Zero-point isotope shift between ²⁴Mg¹²¹Sb and ²⁶Mg¹²¹Sb

The ⁴Σ⁻ state of ²⁴Mg¹²¹Sb, not rotating and with electron spin ignored, is modelled in cm⁻¹ on the whole line by

H = −1.89511 d²/dx² + V, V = 4909y² + 430y³ − 300y⁴ − 390y⁵, y = 1 − e⁻ˣ < 1.

Here x = 1.5(r − 2.896) for a bond length r in Å, and the reduced mass 20.0145 u gives the kinetic coefficient K = 1.89511. V was fitted to B3LYP/def2-TZVPP energies from 2.58 to 3.48 Å (rms error 0.5 cm⁻¹ about its unrounded minimum) and made to keep a single well outside that range; the rounded numbers define H.

For ²⁶Mg¹²¹Sb (reduced mass 21.3866 u) V is the same and K = 1.77352. With E(K) the lowest eigenvalue, bound Δ = E(1.89511) − E(1.77352), and the rms spread of r in ²⁴Mg¹²¹Sb. All claims are about this model, not about experiment.

Bounds, including derived ones and any figure marked "at least", are rounded outwards (lower ones down, upper ones up). Percentages of Δ come from the printed bounds, and ⟨V⟩ is the printed upper bound less the kinetic energy.

Sturm's theorem gives V ≥ 4577.8(y + 0.00146)² − 0.142, a Morse curve, so at each K used below

E(K) ≥ 1.00146√(4577.8K) − K/4 − 0.142.

This is 92.66 for ²⁴Mg¹²¹Sb and 89.65 for ²⁶Mg¹²¹Sb. The state exp(−px − be⁻ˣ) has kinetic energy Kp/2. For ²⁴Mg¹²¹Sb, p = 50.36 and b = 50.8 give 47.71887 and ⟨V⟩ ≈ 48.20922, so E ≤ 95.92809, with energy variance 1.033. For ²⁶Mg¹²¹Sb, p = 52.06 and b = 52.5 give 46.16473 and ⟨V⟩ ≈ 46.65144, so E ≤ 92.81617, with energy variance 0.9273. From V ≥ 4600(y + 0.004)² − 2, the next levels are at least 274.9 and 266. Temple's inequality subtracts 1.033/178.97 and 0.9273/173.18, leaving the lower bounds 95.92231 and 92.81081.

Subtracting gives −0.2 ≤ Δ ≤ 6.3 with the Morse bound, which does not even fix the sign. But H is linear in K, so E(K) is concave, and the slope Δ/0.12159 lies between those of chords reaching a distance h further out on either side, to fictitious masses. Errors in E are then multiplied by 0.12159/h, while curvature costs more as h grows. With h = 0.9, the Morse formula gives E(2.79511) ≥ 112.44 and E(0.87352) ≥ 62.96, so

(112.44 − 95.92809)/0.9 ≤ Δ/0.12159 ≤ (92.81617 − 62.96)/0.9, or 2.2 ≤ Δ ≤ 4.1.

The table repeats this with three grades of bound on E, each also calculated at the fictitious masses. The last multiplies the trial state by a sextic in y (6 ms per mass), which gives [95.9263900, 95.9263901] and [92.8145765, 92.8145766] for the two real ones.

Δ from | Morse | Temple | Temple, 7 functions
subtraction | [−0.2, 6.3] | [3.106, 3.118] | [3.1118134, 3.1118136]
h = 0.9 | [2.2, 4.1] | [2.75, 3.73] | [2.76, 3.73]
h = 0.3 | [1.5, 4.5] | [2.94, 3.32] | [2.94, 3.32]
h = 0.07 | [−3, 9] | [3.02, 3.21] | [3.03, 3.20]
h = 0.02 | [−17, 23] | [3.01, 3.21] | [3.05, 3.18]
h = 0.004 | [−97, 100] | [2.88, 3.34] | [3.05, 3.17]

With the Morse bound, chords at h = 0.9 narrow the width from 209% of Δ to 61%. With Temple's, subtraction (0.39% of Δ) beats the best chords (6.1%, at h = 0.07). With 7 functions, subtraction (6.4×10⁻⁶% of Δ) beats the best chords (3.9%, at h = 0.004). The table's best ends give 3.1118134 ≤ Δ ≤ 3.1118136 cm⁻¹. The harmonic rule √4909·(√1.89511 − √1.77352) = 3.14548 is too high by at least 0.033; less the Morse term 0.12159/4 it is 3.11508, too high by at least 0.0032.

The slope dE/dK is ⟨−d²/dx²⟩. Chords to K = 1.89511 ± 0.002, with 11 functions, put it between 25.1641 and 25.1777, so Heisenberg's inequality gives Var x ≥ 1/(4·25.1777). In the other direction, the sum rule Σₙ(Eₙ − E₀)|x₀ₙ|² = 1.89511 gives Var x ≤ 1.89511/(E₁ − E₀). From V ≥ 4600(y + 0.004)² − 2, E₂ ≥ 454, and Lehmann's method with 10 functions proves E₁ − E₀ ≥ 189.202. Dividing by the scale 1.5 Å⁻¹, the rms spread of r in ²⁴Mg¹²¹Sb lies in [6.643, 6.673] pm. A grid solution has 6.658 pm, with 0.85% of the sum rule beyond n = 1 (both uncertified). The harmonic value 6.6078 pm is too low by at least 0.035 pm.

Gaps and ratios use the printed bounds unless stated. Intermediate decimals and uncertified values are each rounded from full precision.